A ground-state bootstrap for the XXZ chain in a transverse field

Each site n ∈ ℤ has a spin ½, with Pauli matrices Xₙ, Yₙ, Zₙ, and

H = Σₙ [YₙYₙ₊₁ + ZₙZₙ₊₁ + 0.25 XₙXₙ₊₁ − 0.25 Zₙ].

Without a trial state, bound ⟨ZₙZₙ₊₁⟩ and the energy per site, e, in every translation-invariant ground state.

Bounds are rounded outwards (lower ones down, upper ones up). Widths and percentages come from the printed bounds.

A ground state is stationary and no local operator A can lower its energy, so ⟨[H, A]⟩ = 0 and ⟨A†[H, A]⟩ ≥ 0. Here

[H, Xₙ] = 2i(−0.25Yₙ − Yₙ₋₁Zₙ + Zₙ₋₁Yₙ + YₙZₙ₊₁ − ZₙYₙ₊₁),
[H, Yₙ] = 2i(0.25Xₙ + 0.25Xₙ₋₁Zₙ − Zₙ₋₁Xₙ − XₙZₙ₊₁ + 0.25ZₙXₙ₊₁),
[H, Zₙ] = 2i(−0.25Xₙ₋₁Yₙ + Yₙ₋₁Xₙ + XₙYₙ₊₁ − 0.25YₙXₙ₊₁).

A semidefinite program over locally translation-invariant density matrices on three spins gives only ⟨ZₙZₙ₊₁⟩ ≥ −1. Each line adds one equation, or the real part of one inequality, rescaled and with its strings translated to the origin. It was picked for its gain and brevity, from up to 12 violated ones tried at that step. Its value at the previous optimum and the program's new bound follow. Any last steps that gained almost nothing are left out.
- A = Z₁ − Z₂ + iY₁X₂: ⟨Z₁ − 7X₁X₂ − 13Y₁Y₂ + Z₁Z₂ − X₁X₃ − 4Y₁Y₃⟩ ≥ 5 (was −1.00), and now ⟨ZₙZₙ₊₁⟩ ≥ −0.951.

Starting afresh from ⟨ZₙZₙ₊₁⟩ ≤ 1:
- A = 2Y₁ + iX₁Z₂: ⟨9Z₁ − 10X₁X₂ − 4Y₁Y₂ − 40Z₁Z₂ − 16Z₁Z₃⟩ ≥ 16 (was −56.00), and now ⟨ZₙZₙ₊₁⟩ ≤ 0.057.
- A = 2Z₁ − 2iX₁Y₂ + iY₁X₂: ⟨Z₁ − 17X₁X₂ − 38Y₁Y₂ − 8Z₁Z₂ − 2X₁X₃ − 16Y₁Y₃ + 16Z₁Z₃⟩ ≥ 18 (was −20.88), and now ⟨ZₙZₙ₊₁⟩ ≤ −0.061.
- A = 2X₂ − iY₂ + 2iY₁Z₂: ⟨33Z₁ − 24X₁X₂ + 62Y₁Y₂ + 72Z₁Z₂ + 32Y₁Y₃ − 2X₁Z₂X₃ + 8Y₁Y₂Z₃ + 8Y₁Z₂Y₃ + 8Z₁X₂X₃⟩ ≤ −28 (was 10.50), and now ⟨ZₙZₙ₊₁⟩ ≤ −0.095.
- A = Y₁ − 2Y₂ − 2iZ₁X₂: ⟨17Z₁ − 34X₁X₂ − 8Y₁Y₂ − 76Z₁Z₂ − 4X₁X₃ − 32Z₁Z₃⟩ ≥ 36 (was 34.20), and now ⟨ZₙZₙ₊₁⟩ ≤ −0.101.

Starting afresh from e ≤ 1.435:
- A = 2X₂ − Z₁X₂ − 2iZ₁Y₂: ⟨65Z₁ + 22X₁X₂ − 72Y₁Y₂ − 76Z₁Z₂ − 32Z₁Z₃ + 4X₁X₂Z₃ + 16Y₁Y₂Z₃ + 16Z₁Y₂Y₃ + 16Z₁Z₂Z₃⟩ ≥ 36 (was −205.82), and now e ≤ 0.404.
- A = 2Z₂ + iX₁Y₂ − 2iY₁X₂: ⟨Z₁ − 17X₁X₂ − 38Y₁Y₂ − 8Z₁Z₂ − 2X₁X₃ − 16Y₁Y₃ + 16Z₁Z₃⟩ ≥ 18 (was −44.32), and now e ≤ −0.136.
- A = 2Y₁ + iX₁Z₂ + Y₁Z₂: ⟨11Z₁ + 6X₁X₂ + 6Y₁Y₂ + 22Z₁Z₂ + 8Z₁Z₃ + 2X₁X₂Z₃ + Z₁X₂X₃ + 4Z₁Y₂Y₃ + 8Z₁Z₂Z₃⟩ ≤ −7 (was 29.12), and now e ≤ −0.370.

The state may be averaged over complex conjugation and over the Pauli strings that commute with H, which settles many equations. With the remaining ones that fit the window (for single strings A within it), and the inequalities of all A on k adjacent spins, the bounds are as follows. Widths are those of e, relative to the estimate |e| ≈ 1.38386 from the trial state below.

spins | k | equations | ⟨ZₙZₙ₊₁⟩ | e | width / |e| | time
3 | 2 | 2 | −0.940 to −0.204 | −1.549 to −0.776 | 56% | 0.08 s
4 | 3 | 10 | −0.813 to −0.376 | −1.546 to −1.078 | 34% | 0.3 s
5 | 3 | 44 | −0.766 to −0.429 | −1.451 to −1.124 | 24% | 0.7 s
6 | 3 | 184 | −0.754 to −0.458 | −1.451 to −1.172 | 20% | 9 s

A matrix-product state of bond dimension 32 has ⟨ZₙZₙ₊₁⟩ = −0.6183 and proves e ≤ −1.38386. On six spins:

conditions | ⟨ZₙZₙ₊₁⟩
equations only | −0.895 to 0.894
equations, k = 1 | −0.895 to 0.140
equations, k = 2 | −0.833 to −0.296
equations, k = 3 | −0.754 to −0.458
e ≤ −1.38386 only | −0.853 to −0.425
equations, k = 3, e ≤ −1.38386 | −0.733 to −0.524

The interval from commutators, of width 0.296, is 1.4 times narrower than the one from the trial energy, of width 0.428. On six spins positivity alone gives e ≥ −1.451, and commutators add nothing to these digits. Without a trial state, the best bounds are −0.754 ≤ ⟨ZₙZₙ₊₁⟩ ≤ −0.458 and −1.451 ≤ e ≤ −1.172. They come from the first table's row for six spins. The programs' certificates are not printed.